Temple's inequality by Wick ordering in two dimensions

(a) A particle in two dimensions has H = −∇² + V with V = x⁴/4 + 2x²y²/5 + y⁴/4 + 4x² + y² (ħ²/2m = 1). E₀ is its lowest energy. Enclose E₀ from the mean and variance of H in a Gaussian.
(b) As in (a), with V = x⁴/2 + 2x²y²/5 + y⁴/4 + 4x² + y².
(c) As in (a), with V = x⁴ + 2x²y²/5 + y⁴/4 + 4x² + y².

Bounds are rounded outwards (lower ones down, upper ones up), and energy variances are rounded up. Gaps and percentages come from the rounded numbers as printed.

(a) The ground state is unchanged by every reversal of coordinates that keeps V; let E₁ be the next such level. With V₀ = 4x² + 9y²/4,
  V − V₀ = (1/4)(x² + 4y²/5 − 2)² + (9/100)(y² − 5/2)² + x² − 25/16
V₀'s first such excited state is the one that grows as y² times its Gaussian, at 2 + 3/2 + 3 + 3 = 19/2, so E₁ ≥ 19/2 − 25/16 > 79/10 = ρ. If E₁ ≥ ρ, then (H − E₀)(H − ρ) ≥ 0, so a state of mean energy η < ρ and variance σ² gives Temple's bounds η − σ²/(ρ − η) ≤ E₀ ≤ η.

If a Gaussian φ² gives x the variance α, the Wick powers :x²: = x² − α, :x³: = x³ − 3αx and :x⁴: = x⁴ − 6αx² + 3α² are orthogonal, with ⟨(:xⁿ:)²⟩ = n!αⁿ. Mixed powers are their products. In them, the constant term of Hφ/φ is η and the rest gives σ².

Take φ = e^(−x² − 3y²/4), with variances (1/4, 1/3). Then
  Hφ/φ = x⁴/4 + 2x²y²/5 + y⁴/4 − 5y²/4 + 7/2
    = (1/4):x⁴: + (2/5):x²y²: + (1/4):y⁴: + (61/120):x²: − (13/20):y²: + 1039/320
  σ² = (1/4)²(3/32) + (2/5)²(1/36) + (1/4)²(8/27) + (61/120)²(1/8) + (13/20)²(2/9) ≤ 0.156
with 60% of that from :y²:. So η = 1039/320 and E₀ ≥ 1039/320 − 0.156/(79/10 − 1039/320) > 3.213.

So 3.213 ≤ E₀ ≤ 3.247, a gap of 1.1% of the zero-point energy. Numerically (uncertified) E₀ ≈ 3.2236. On the same scale the lower bound misses it by 0.33%, and the upper by 0.73%.

(b) With V₀ = 4x² + 9y²/4,
  V − V₀ = (1/2)(x² + 2y²/5 − 1)² + (17/100)(y² − 5/2)² + x² − 25/16
V₀'s first such excited state is the one that grows as y² times its Gaussian, at 2 + 3/2 + 3 + 3 = 19/2, so E₁ ≥ 19/2 − 25/16 > 79/10 = ρ.

Take φ = e^(−x² − 3y²/4), with variances (1/4, 1/3). Then
  Hφ/φ = x⁴/2 + 2x²y²/5 + y⁴/4 − 5y²/4 + 7/2
    = (1/2):x⁴: + (2/5):x²y²: + (1/4):y⁴: + (53/60):x²: − (13/20):y²: + 527/160
  σ² = (1/2)²(3/32) + (2/5)²(1/36) + (1/4)²(8/27) + (53/60)²(1/8) + (13/20)²(2/9) ≤ 0.238
with 41% of that from :x²:. So η = 527/160 and E₀ ≥ 527/160 − 0.238/(79/10 − 527/160) > 3.2420.

Take φ = e^(−9x²/8 − 2y²/3), with variances (2/9, 3/8). Then
  Hφ/φ = x⁴/2 + 2x²y²/5 + y⁴/4 − 17x²/16 − 7y²/9 + 43/12
    = (1/2):x⁴: + (2/5):x²y²: + (1/4):y⁴: − (59/240):x²: − (91/720):y²: + 112957/34560
  σ² = (1/2)²(128/2187) + (2/5)²(1/36) + (1/4)²(243/512) + (59/240)²(8/81) + (91/720)²(9/32) ≤ 0.0593
with 50% of that from :y⁴:. So η = 112957/34560 and E₀ ≥ 112957/34560 − 0.0593/(79/10 − 112957/34560) > 3.2556.

So 3.2556 ≤ E₀ ≤ 3.2685, a gap of 0.40% of the zero-point energy. Numerically (uncertified) E₀ ≈ 3.26322. On the same scale the lower bounds 3.2420 and 3.2556 miss it by 0.65% and 0.23%, and the upper bounds 3.2938 and 3.2685 by 0.94% and 0.16%.

(c) With V₀ = 25x²/4 + 9y²/4,
  V − V₀ = (x² + y²/5 − 9/8)² + (21/100)(y² − 40/21)² − 2725/1344
V₀'s first such excited state is the one that grows as y² times its Gaussian, at 5/2 + 3/2 + 3 + 3 = 10, so E₁ ≥ 10 − 2725/1344 > 79/10 = ρ.

Take φ = e^(−5x²/4 − 3y²/4), with variances (1/5, 1/3). Then
  Hφ/φ = x⁴ + 2x²y²/5 + y⁴/4 − 9x²/4 − 5y²/4 + 4
    = :x⁴: + (2/5):x²y²: + (1/4):y⁴: − (11/12):x²: − (67/100):y²: + 1009/300
  σ² = (24/625) + (2/5)²(4/225) + (1/4)²(8/27) + (11/12)²(2/25) + (67/100)²(2/9) ≤ 0.227
with 44% of that from :y²:. So η = 1009/300 and E₀ ≥ 1009/300 − 0.227/(79/10 − 1009/300) > 3.3132.

Take φ = e^(−7x²/6 − 5y²/8), with variances (3/14, 2/5). Then
  Hφ/φ = x⁴ + 2x²y²/5 + y⁴/4 − 13x²/9 − 9y²/16 + 43/12
    = :x⁴: + (2/5):x²y²: + (1/4):y⁴: + (2/1575):x²: + (69/560):y²: + 98221/29400
  σ² = (243/4802) + (2/5)²(36/1225) + (1/4)²(384/625) + (2/1575)²(9/98) + (69/560)²(8/25) ≤ 0.0986
with 51% of that from :x⁴:. So η = 98221/29400 and E₀ ≥ 98221/29400 − 0.0986/(79/10 − 98221/29400) > 3.3192.

So 3.3192 ≤ E₀ ≤ 3.3409, a gap of 0.65% of the zero-point energy. Numerically (uncertified) E₀ ≈ 3.33470. On the same scale the lower bounds 3.3132 and 3.3192 miss it by 0.64% and 0.46%, and the upper bounds 3.3634 and 3.3409 by 0.86% and 0.19%.